Delsarte–Yudin bounds for 86 particles on the sphere S⁴ with the logarithmic repulsion −ln r

N = 86 classical particles lie on the unit sphere in ℝ⁵, and r is the chord between two. The energy E sums −ln r over all 3655 pairs, and E₀ is its minimum.

Bounds are rounded outwards (lower ones down, upper ones up). Gaps come from the printed bounds, and shares of the gap are rounded so that they add up.

With t = x·y = 1 − r²/2, a pair has f(t) = −½ ln(2 − 2t). The zonal polynomials of S⁴ are P₁ = t, P₂ = (5t² − 1)/4, P₃ = (7t³ − 3t)/4, P₄ = (21t⁴ − 14t² + 1)/8, P₅ = (33t⁵ − 30t³ + 5t)/8, P₆ = (429t⁶ − 495t⁴ + 135t² − 5)/64, … By the addition theorem, each structure factor S_k = 1 + (1/43) Σ_pairs P_k(t) is a sum of squares. For h = Σ c_k P_k,
E = 3698 c₀ − 43 h(1) + Σ_pairs (f − h) + 43 Σ_(k≥1) c_k S_k,
so E₀ ≥ 3698 c₀ − 43 h(1) if h ≤ f and c₁, c₂, … ≥ 0.

Where should h touch f? The uniform moments are ⟨t^j⟩ = 0, 1/5, 0, 3/35, 0, 1/21, 0, 1/33, … If S₁ to S_m vanished, a particle's 85 partners would have Σ t^j = 86⟨t^j⟩ − 1 = −1, 81/5, −1, 223/35, −1, 65/21, −1, 53/33, … up to j = m. Rule m, the Gauss or Radau quadrature for these sums, puts w partners at each root t of a polynomial. As f's derivatives are nonnegative, its Hermite interpolant there is an h ≤ f. Each has c_k ≥ 0, and proves E₀ ≥ 43 Σ w f. The last column is the rule's own 1 + Σ w P_(m+1)(t), which no real configuration can make negative. All entries are calculated from the unrounded t and w.
m | polynomial | t (w) | f(t) | lower bound | S_(m+1)
1 | 85t + 1 | −0.012 (85) | −0.3524 | −1289 | −20
2 | (t + 1)(105t − 19) | −1 (13.87), 0.181 (71.13) | −0.6931, −0.2468 | −1168.2 | −22
3 | 100t² + 5t − 19 | −0.462 (41.21), 0.412 (43.79) | −0.5363, −0.08139 | −1103.8 | −8.5
4 | (t + 1)(133t² − 28t − 19) | −1 (4), −0.287 (47.55), 0.498 (33.45) | −0.6931, −0.4728, −0.002382 | −1089.2 | −8.5
5 | 231t³ + 35t² − 89t − 5 | −0.675 (18.02), −0.055 (43.52), 0.579 (23.46) | −0.6044, −0.3735, 0.08573 | −1081.04 | −3.4
6 | (t + 1)(147t³ − 14t² − 49t + 2) | −1 (1.41), −0.553 (24.11), 0.041 (39.51), 0.607 (19.97) | −0.6931, −0.5665, −0.3259, 0.1207 | −1079.249 | −2.0
7 | 189t⁴ + 105t³ − 91t² − 35t + 4 | −0.830 (5.76), −0.438 (25.16), 0.094 (35.54), 0.618 (18.54) | −0.6487, −0.5282, −0.2971, 0.1349 | −1078.803 | 2.3
At m = 8, the rule has a root outside (−1, 1). Rule 7 has S₉ = 5.1, S₁₀ = −0.61, S₁₁ = −1.9, S₁₂ = 1.9, S₁₃ = 1.2.

For an explicit h of degree 5, round the nodes to −0.7, −0.7, −0.1, −0.1, 0.6, 0.6 (doubled where h is tangent). Calculated unrounded and shown to 5 decimals, f's divided differences are
order 0: −0.61189, −0.61189, −0.39423, −0.39423, 0.11157, 0.11157
order 1: 0.29412, 0.36277, 0.45455, 0.72257, 1.25
order 2: 0.11441, 0.15297, 0.3829, 0.75347
order 3: 0.06426, 0.17687, 0.52939
order 4: 0.08662, 0.27117
order 5: 0.14196
h = −0.61189 + 0.29412(t + 0.7) + 0.11441(t + 0.7)² + 0.06426(t + 0.7)²(t + 0.1) + 0.08662(t + 0.7)²(t + 0.1)² + 0.14196(t + 0.7)²(t + 0.1)²(t − 0.6)
= −0.34679 + 0.49564t + 0.22783t² + 0.1773t³ + 0.22858t⁴ + 0.14196t⁵
= −0.28163 + 0.60542 P₁ + 0.30417 P₂ + 0.17506 P₃ + 0.08708 P₄ + 0.03441 P₅.
Here f − h = (t + 0.7)²(t + 0.1)²(t − 0.6)² f⁽⁶⁾(ξ)/720 ≥ 0, h(1) = 0.9245 and E₀ ≥ −1081.3.

Rule 7 violates S₁₀ ≥ 0. Linear programs go further, with h ≤ f proved in interval arithmetic.
degree | k > 7 held at S_k ≈ 0 | nearest shells t (w) with w ≥ 0.01, uncertified | lower bound | next S_k ≤ −0.002 (k ≤ 24) | seconds
10 | 10 | −0.429 (24.87), 0.097 (35.27), 0.619 (18.49) | −1078.794 | S₁₁ = −2.3 | 0.08
11 | 10, 11 | −0.24 (15.23), 0.125 (31.02), 0.621 (18.11) | −1078.735 | S₁₂ = −0.44 | 0.07
12 | 10, 11, 12 | −0.195 (14.95), 0.134 (29.5), 0.622 (18.02) | −1078.725 | S₁₉ = −0.16 | 0.07
19 | 10, 11, 12, 19 | −0.192 (14.86), 0.134 (29.41), 0.622 (18.02) | −1078.725 | – | 0.1

The best of 1000 numerical descents has, numerically, 7 kinds of site, with t from −1 to 0.699. Its verified energy gives −1078.725 ≤ E₀ ≤ −1078.347. Random positions average −1010.54, so the correlation energy (the amount that the upper bound saves) is 67.81. Relative to the correlation energy, the gap is 311% at degree 1, 133% at 2, 38% at 3, 16% at 4, 4.0% at 5, 1.3% at 6, 0.67% at 7, 0.66% at 10, 0.57% at 11, 0.56% at 12 and 0.56% at 19.

Of the remaining gap of 0.378, Σ (f − h) supplies 67.2% (all shares are uncertified, and from unrounded values). Here the trial's pairs are assigned to the relaxed optimum's nearest shell in t:
r | partners, relaxed | partners, trial | share of gap
0.870 | 18.0 | 19.21 | 57.1%
1.316 | 29.4 | 25.07 | 7.8%
1.544 | 14.9 | 18.88 | 0.5%
1.682 | 0.23 | 2.93 | under 0.1%
1.748 | 18.5 | 16.6 | 0.9%
1.926 | 3.77 | 1.3 | 0.2%
1.988 | 0.20 | 1 | 0.7%
The S_k supply 32.8%, with 0.4% from those that the next table leaves out. Forbidding P_k at degree 19 adds the last column to the relative gap. A 0 means zero within the solvers' tolerance.
k | c_k | relaxed S_k | trial S_k | share of gap | loss
1 | 0.611 | 0 | 0 | 0% | 1400%
2 | 0.317 | 0 | 1.7×10⁻⁵ | 0.1% | 261%
5 | 0.0587 | 0 | 0 | 0% | 13%
6 | 0.0242 | 0 | 0.019 | 5.3% | 2.8%
7 | 0.00611 | 0 | 0 | 0% | 0.47%
8 | 0 | 2.9 | 4.6 | 0% | 0
9 | 0 | 3.4 | 0 | 0% | 0
10 | 0.00111 | 0 | 1.6 | 19.7% | 0.020%
12 | 0.000554 | 0 | 1.2 | 7.3% | 0.013%

No slack term can exceed the gap, so a ground state has every r ≥ 0.27 (by interval bounds on the last f − h; the trial's least is 0.776) and S₁ ≤ 0.378/(43c₁) ≤ 0.015, or |Σx| ≤ 1.2.